A ground-state bootstrap for a spin-½ chain with XXZ, ZXX and XX terms

Each site n ∈ ℤ has a spin ½, with Pauli matrices Xₙ, Yₙ, Zₙ, and

H = Σₙ [XₙXₙ₊₁Zₙ₊₂ + ZₙXₙ₊₁Xₙ₊₂ + 0.5 XₙXₙ₊₁].

Without a trial state, bound ⟨YₙYₙ₊₁⟩ and the energy per site, e, in every translation-invariant ground state.

Bounds are rounded outwards (lower ones down, upper ones up). Widths and percentages come from the printed bounds.

A ground state is stationary and no local operator A can lower its energy, so ⟨[H, A]⟩ = 0 and ⟨A†[H, A]⟩ ≥ 0. Here

[H, Xₙ] = 2i(Xₙ₋₂Xₙ₋₁Yₙ + YₙXₙ₊₁Xₙ₊₂),
[H, Yₙ] = 2i(0.5Xₙ₋₁Zₙ + 0.5ZₙXₙ₊₁ − Xₙ₋₂Xₙ₋₁Xₙ + Zₙ₋₂Xₙ₋₁Zₙ + Xₙ₋₁ZₙZₙ₊₁ + Zₙ₋₁ZₙXₙ₊₁ − XₙXₙ₊₁Xₙ₊₂ + ZₙXₙ₊₁Zₙ₊₂),
[H, Zₙ] = 2i(−0.5Xₙ₋₁Yₙ − 0.5YₙXₙ₊₁ − Zₙ₋₂Xₙ₋₁Yₙ − Xₙ₋₁YₙZₙ₊₁ − Zₙ₋₁YₙXₙ₊₁ − YₙXₙ₊₁Zₙ₊₂).

A semidefinite program over locally translation-invariant density matrices on four spins gives only ⟨YₙYₙ₊₁⟩ ≥ −1. Each line adds one equation, or the real part of one inequality, rescaled and with its strings translated to the origin. It was picked for its gain and brevity, from up to 12 violated ones tried at that step. Its value at the previous optimum and the program's new bound follow. Any last steps that gained almost nothing are left out.
- A = Z₁ + Z₂ − Z₁Z₂: ⟨X₁X₂ + Y₁Y₂ − 5X₁X₂Z₃ + 2Y₁Y₂Z₃ − 5Z₁X₂X₃ + 2Z₁Y₂Y₃ + 4Z₁X₂X₃Z₄⟩ ≥ 0 (was −2.56), and still ⟨YₙYₙ₊₁⟩ ≥ −1.
- A = X₁Y₂: ⟨Z₁ + 2Z₁Z₂ − 2X₁X₃ + 2Z₁Z₃ + X₁Z₂X₃ − 2X₁X₂X₃X₄ + 2X₁X₂Y₃Y₄ + 2X₁Z₂X₃Z₄⟩ = 0 (was −2.89), and now ⟨YₙYₙ₊₁⟩ ≥ −0.997.
- A = Z₁ + Z₂: ⟨2X₁X₂ − Y₁Y₂ + 4X₁X₂Z₃ − 2Y₁Y₂Z₃ + 4Z₁X₂X₃ − 2Z₁Y₂Y₃⟩ ≤ 0 (was 0.31), and now ⟨YₙYₙ₊₁⟩ ≥ −0.994.

Starting afresh from ⟨YₙYₙ₊₁⟩ ≤ 1:
- A = Y₂ + Z₁Y₂: ⟨4X₁X₂ + 4X₁X₂Z₃ + 7Z₁X₂X₃ + 2Z₁X₂X₃Z₄ + 2Z₁Z₂X₃X₄⟩ ≤ 0 (was 1.56), and still ⟨YₙYₙ₊₁⟩ ≤ 1.
- A = X₁Y₂ + iY₁Y₂: ⟨6X₁X₂Z₃ + 3Z₁X₂X₃ − 2Z₁X₂X₃Z₄ − 2Z₁Z₂X₃X₄⟩ ≤ 0 (was 2.71), and still ⟨YₙYₙ₊₁⟩ ≤ 1.
- A = Z₁ − Z₂: ⟨2X₁X₂ + Y₁Y₂ + 4X₁X₂Z₃ + 2Y₁Y₂Z₃ + 4Z₁X₂X₃ + 2Z₁Y₂Y₃⟩ ≤ 0 (was 1.00), and now ⟨YₙYₙ₊₁⟩ ≤ 0.994.

Starting afresh from e ≤ 1.501:
- A = 2Y₂ + iZ₁X₂: ⟨5X₁X₂ − 2Y₁Y₂ + 13X₁X₂Z₃ − 4Y₁Y₂Z₃ + 15Z₁X₂X₃ − 4Z₁Y₂Y₃ + 4Z₁X₃X₄⟩ ≤ 0 (was 28.33), and now e ≤ 0.544.
- A = Y₂ − iZ₁X₂: ⟨2X₁X₂ + Y₁Y₂ + 4X₁X₂Z₃ + 2Y₁Y₂Z₃ + 6Z₁X₂X₃ + 2Z₁Y₂Y₃ − 2Z₁X₃X₄⟩ ≤ 0 (was 5.75), and now e ≤ 0.182.
- A = X₁Z₂ − 3iY₁Z₂: ⟨16X₁X₂ + 30X₁X₂Z₃ + 13Z₁X₂X₃ + 6Z₁X₂X₃Z₄⟩ ≤ 0 (was 16.62), and now e ≤ 0.075.

The state may be averaged over complex conjugation and over the Pauli strings that commute with H, which settles many equations. With the remaining ones that fit the window (for single strings A within it), and the inequalities of all A on k adjacent spins, the bounds are as follows. Widths are those of e, relative to the estimate |e| ≈ 1.24872 from the trial state below.

spins | k | equations | ⟨YₙYₙ₊₁⟩ | e | width / |e| | time
3 | 1 | 0 | −1 to 1 | −2.036 to 0.001 | 163% | 0.06 s
4 | 2 | 2 | −0.993 to 0.993 | −1.501 to 0.001 | 120% | 0.07 s
5 | 3 | 10 | −0.713 to 0.709 | −1.288 to −0.467 | 66% | 0.6 s
6 | 3 | 46 | −0.647 to 0.660 | −1.284 to −0.475 | 65% | 5 s

A matrix-product state of bond dimension 32 has ⟨YₙYₙ₊₁⟩ = −0.1828 and proves e ≤ −1.24872. On six spins:

conditions | ⟨YₙYₙ₊₁⟩
equations only | −0.906 to 0.906
equations, k = 1 | −0.904 to 0.906
equations, k = 2 | −0.869 to 0.881
equations, k = 3 | −0.647 to 0.660
e ≤ −1.24872 only | −0.660 to 0.611
equations, k = 3, e ≤ −1.24872 | −0.539 to 0.430

On six spins positivity alone gives e ≥ −1.284, and commutators add nothing to these digits. Without a trial state, the best bounds are −0.647 ≤ ⟨YₙYₙ₊₁⟩ ≤ 0.660 and −1.284 ≤ e ≤ −0.475. They come from the first table's row for six spins. The programs' certificates are not printed.